(A + E)⊗e pseudo-Jahn–Teller model: third level of a sector

A level |s⟩ (σz = −1) and two degenerate levels |i⟩ (σz = +1) are mixed by two degenerate vibrations aᵢ. Their number of quanta, N = Σaᵢ†aᵢ, has no cut-off, and in units of one quantum
H = N + 0.1σz + 0.6Σᵢ(|s⟩⟨i| + |i⟩⟨s|)(aᵢ + aᵢ†).
Enclose the third-lowest eigenvalue E among the states that H connects to |s⟩ with no quanta.

Bounds are rounded outwards (lower ones down, upper ones up). Gaps come from the printed numbers.

Rotations and reflections leave one state for each N: (Σaᵢ†²)ʲ on the starting state for N = 2j, and Σaᵢ†|i⟩⟨s| on that for N = 2j+1. Raising an |s⟩ state gives Σaᵢaᵢ† = N + 2 as the squared norm, and lowering it gives N. In this chain d(n) = ⟨n|H|n⟩ and β(n) = ⟨n−1|H|n⟩², counting sites from 0.
d(2j) = 2j − 0.1, β(2j) = 0.36(2j).
d(2j+1) = (2j+1) + 0.1 = 2j + 1.1, β(2j+1) = 0.36(2j+2).
Thus d = −0.1, 1.1, 1.9, 3.1, 3.9, 5.1, 5.9, 7.1, … and β = 0, 0.72, 0.72, 1.44, 1.44, 2.16, 2.16, 2.88, ….

For any weight q > 0, a link can lower the energy by at most qψ(n)² + (β/q)ψ(n−1)², by a completed square. So H ≥ diag R, with R(n) = d(n) − q(n) − β(n+1)/q(n+1) and q(0) = 0. For the tail, q(2j) = 0.4(2j) and q(2j+1) = 0.4(2j+2) give
R(2j) = 2j − 0.1 − 0.4(2j) − 0.9 = 1.2j − 1,
R(2j+1) = 2j + 1.1 − 0.4(2j+2) − 0.9 = 1.2j − 0.6.
Beyond site 8, R(n) ≥ R(9) = 4.2 ≥ x = 1.702, so there the pivots of H − x, eliminated inwards by p(n) = d(n) − x − β(n+1)/p(n+1), are at least q(n). From q(9) = 4, rounding down:
p(8): 6.198 − 3.6/4 → 5.298
p(7): 5.398 − 2.88/5.298 → 4.854
p(6): 4.198 − 2.88/4.854 → 3.604
p(5): 3.398 − 2.16/3.604 → 2.798
p(4): 2.198 − 2.16/2.798 → 1.426
p(3): 1.398 − 1.44/1.426 → 0.388
p(2): 0.198 − 1.44/0.388 → −3.514
p(1): −0.602 + 0.72/3.514 → −0.398
p(0): −1.802 + 0.72/0.398 → 0.007
With two negative pivots, Sylvester's law of inertia allows at most two levels below x, so E ≥ 1.702.

Cutting the chain after site 8 can only raise each level (Ritz). At x = 1.704, rounding up:
p(8): 6.196 → 6.196
p(7): 5.396 − 2.88/6.196 → 4.932
p(6): 4.196 − 2.88/4.932 → 3.613
p(5): 3.396 − 2.16/3.613 → 2.799
p(4): 2.196 − 2.16/2.799 → 1.425
p(3): 1.396 − 1.44/1.425 → 0.386
p(2): 0.196 − 1.44/0.386 → −3.534
p(1): −0.604 + 0.72/3.534 → −0.4
p(0): −1.804 + 0.72/0.4 → −0.004
Three are negative, so E < 1.704.

Likewise, with more digits and enough sites to converge, for levels 1 to 4:
level | uncoupled | lower | upper
1 | −0.1 | −0.6223 | −0.6222
2 | 1.1 | 0.6451 | 0.6452
3 | 1.9 | 1.7031 | 1.7032
4 | 3.1 | 2.5669 | 2.5670
Levels 3 and 4 stay at least 0.863 apart.

Levels 2 to 4 have the mean spacing D ≈ 0.961. Each row is a separate certificate, whose pivots keep more digits than the worked ones.
last site kept | lower (pivots) | upper (chain cut there) | gap/D | time
2 | 0.60 (tail) | 2.53 | 2.0 | 3 ms
3 | 1.40 (tail) | 1.98 | 0.60 | 2 ms
5 | 1.686 | 1.726 | 0.042 | 4 ms
7 | 1.70276 | 1.70359 | 8.6e-4 | 3 ms
9 | 1.7031675 | 1.7031732 | 5.9e-6 | 4 ms
11 | 1.703170456 | 1.703170475 | 2.0e-8 | 5 ms
(tail): set by the least R further out.

The uncertified eigenvector's largest weights are 42% on site 1, 24% on site 3 and 17% on site 4, with ⟨N⟩ ≈ 2.13 and ⟨σz⟩ ≈ 0.413.